Contact forces on a line: energy bounds for AAAABC with masses 1 : 3 : 1

Particles on a continuous line, at zero total momentum, have H = Σpᵢ²/2mᵢ − Σgᵢⱼ δ(xᵢ − xⱼ), with ħ = 1, masses m_A = 1, m_B = 3 and m_C = 1, and couplings g_AA = 0, g_AB = 1, g_AC = 3 and g_BC = 1. Like particles are bosons. Bound the bottom E of the spectrum of AAAABC, and test its stability.

Bounds given as decimals are rounded outwards (lower ones down, upper ones up), and decimal values of ε down. Percentages come from the printed numbers.

Pairs. If the kinetic energy is shared out as Σaᵢⱼpᵢⱼ², with pᵢⱼ conjugate to xᵢ − xⱼ, each attractive pair contributes at least −g²/4a. With μ the reduced mass, the naive a = 1/(10μ) drops the pairs' overall motion, and Hall and Post's a = (mᵢ + mⱼ)/(2μΣm) does not. Their optimized version also mixes spectators' momenta into each pᵢⱼ (particles are numbered alphabetically). Percentages are gaps to the best upper bound, relative to its size.
The attractive pairs AB, AC and BC get a = (2/15, 1/5, 2/15) and E ≥ 4 × (−15/8) + 4 × (−45/4) − 15/8 = −435/8 (250%), or a = (1/3, 1/4, 1/3) and E ≥ 4 × (−3/4) + 4 × (−9) − 3/4 = −159/4 (156%). With p₁₅ = (p₁ − p₅)/2 − (5/24)(p₂ + p₃ + p₄) − (11/84)p₆, p₁₆ = (p₁ − p₆)/2 − (19/81)(p₂ + p₃ + p₄) − (25/162)p₅ and p₅₆ = (p₅ − p₆)/2 − (3/118)(p₁ + p₂ + p₃ + p₄), the shares can be a = (0.23429, 0.70710, 0.20104), rounded down, and E ≥ −18.24 (18%).

Orderings. Cut space into the orderings of the particles, and split each contact's g into shares y and y′ for the two orderings that meet there. In one ordering, give the particles numbers u that step up by y from left to right. Completing the squares |∂ᵢΨ + 2mᵢuᵢΨ|², with Σmu shifted to 0, absorbs those shares and leaves the energy ε = −2[Σmu² − (Σmu)²/Σm], so E ≥ min ε. One choice is y = g/2. Another is Barta's, 2mᵢuᵢ = −∂ᵢ ln ψ for ψ = exp(−Σκᵢⱼ|xᵢ − xⱼ|) with κ = μg, and then ε is ψ's local energy. Mirror images are counted together.
Here κ = 0 (AA), 3/4 (AB), 3/2 (AC) and 3/4 (BC).
ordering | ε for y = g/2 | 2mu from ψ | its ε
AAAABC | −31/16 | −9/4, −9/4, −9/4, −9/4, 9/4, 27/4 | −135/4
AAAACB | −231/16 | −9/4, −9/4, −9/4, −9/4, 21/4, 15/4 | −105/4
AAABAC | −39/4 | −9/4, −9/4, −9/4, 3/4, −3/4, 27/4 | −123/4
AAABCA | −39/4 | −9/4, −9/4, −9/4, 3/4, 15/4, 9/4 | −69/4
AAACAB | −159/4 | −9/4, −9/4, −9/4, 9/4, 3/4, 15/4 | −51/4
AAACBA | −16 | −9/4, −9/4, −9/4, 9/4, 9/4, 9/4 | −27/2
AABAAC | −9 | −9/4, −9/4, −3/4, −3/4, −3/4, 27/4 | −57/2
AABACA | −111/4 | −9/4, −9/4, −3/4, −3/4, 15/4, 9/4 | −15
AABCAA | −231/16 | −9/4, −9/4, −3/4, 3/4, 9/4, 9/4 | −21/2
AACAAB | −33 | −9/4, −9/4, −3/4, 3/4, 3/4, 15/4 | −33/4
AACABA | −151/4 | −9/4, −9/4, −3/4, 3/4, 9/4, 9/4 | −9
ABAAAC | −31/4 | −9/4, −9/4, −3/4, −3/4, −3/4, 27/4 | −27
ABAACA | −25 | −9/4, −9/4, −3/4, −3/4, 15/4, 9/4 | −27/2
ACAAAB | −87/4 | −9/4, −15/4, 3/4, 3/4, 3/4, 15/4 | −51/4
BAAAAC | −6 | −15/4, −3/4, −3/4, −3/4, −3/4, 27/4 | −105/4
Halving is limited by AAACAB, where u = (0, 0, 0, 3/2, 3, 7/2) and E ≥ −2[48 − 15²/8] = −159/4 (156%). Barta's choice is limited by AAAABC, and gives E ≥ −135/4 (117%).

Best shares. Maximizing min ε, with y + y′ ≥ g at each contact, is a convex problem, whose solution is rounded here. The last column compares its multipliers with the orderings' probabilities in the best one-term trial state, each rounded so that they add up to 1.
ordering | y | ε | probability
AAAABC | 0, 0, 0, 1.18, 1.88 | −16.20 | 0.044 / 0.028
AAAACB | 0, 0, 0, 2.6, −0.88 | −16.22 | 0.044 / 0.036
AAABAC | 0, 0, 0.94, −0.18, 2.52 | −16.21 | 0.062 / 0.040
AAABCA | 0, 0, 1.13, 1.2, 0.48 | −16.13 | 0.086 / 0.083
AAACAB | 0, 0, 1.72, 0.4, 0.03 | −16.17 | 0.049 / 0.057
AAACBA | 0, 0, 1.94, −0.2, 0.97 | −16.03 | 0.086 / 0.092
AABAAC | 0, 0.75, 0.06, 0, 2.61 | −16.11 | 0.069 / 0.048
AABACA | 0, 0.91, −0.13, 1.77, 0.39 | −16.23 | 0.096 / 0.099
AABCAA | 0, 1.06, 0.5, 1.23, 0 | −16.12 | 0.103 / 0.117
AACAAB | 0, 0.93, 1.28, 0, 0.16 | −16.16 | 0.051 / 0.067
AACABA | 0, 1.08, 1.06, −0.06, 0.84 | −16.19 | 0.090 / 0.110
ABAAAC | 0.6, 0.25, 0, 0, 2.71 | −16.21 | 0.059 / 0.045
ABAACA | 0.72, 0.09, 0, 1.92, 0.29 | −16.18 | 0.083 / 0.093
ACAAAB | 0.19, 2.07, 0, 0, 0.28 | −16.22 | 0.046 / 0.057
BAAAAC | 0.4, 0, 0, 0, 2.81 | −16.11 | 0.032 / 0.028
So E ≥ −16.23, and with six decimals in y, E ≥ −16.16 (4.1%, 0.1 s).

Upper bounds. The state exp(−Σ c × gap between neighbours) is continuous if each rate c depends only on the two groups that the gap separates, and an ordering then has weight Π1/c, as does its mirror image.
Barta's ψ has c = 9/4 (A|AAABC), 15/4 (B|AAAAC), 27/4 (C|AAAAB), 9/2 (AA|AABC), 9/2 (AB|AAAC), 6 (AC|AAAB), 9 (BC|AAAA), 27/4 (AAA|ABC) and 21/4 (AAB|AAC), and the weighted mean of its ε gives E ≤ −14.81. Rates (2.7, 4.4, 5.6, 5, 5.3, 5.9, 8.3, 6.9, 5.8) give −15.42, and a sum of six such terms gives −15.52 (10 s).

Result. The same method bounds the fragments, whose energies are the break-up thresholds. For the whole cluster, −16.16 ≤ E ≤ −15.52. The thresholds obey E(AAABC) ≥ −11.76, E(AAAAC) ≥ −10.51, E(AAAC) + E(AB) ≥ −7.97 and E(AABC) + E(AA) ≥ −7.59, and the rest are no lower than the last, so AAAABC is stable by at least 3.7.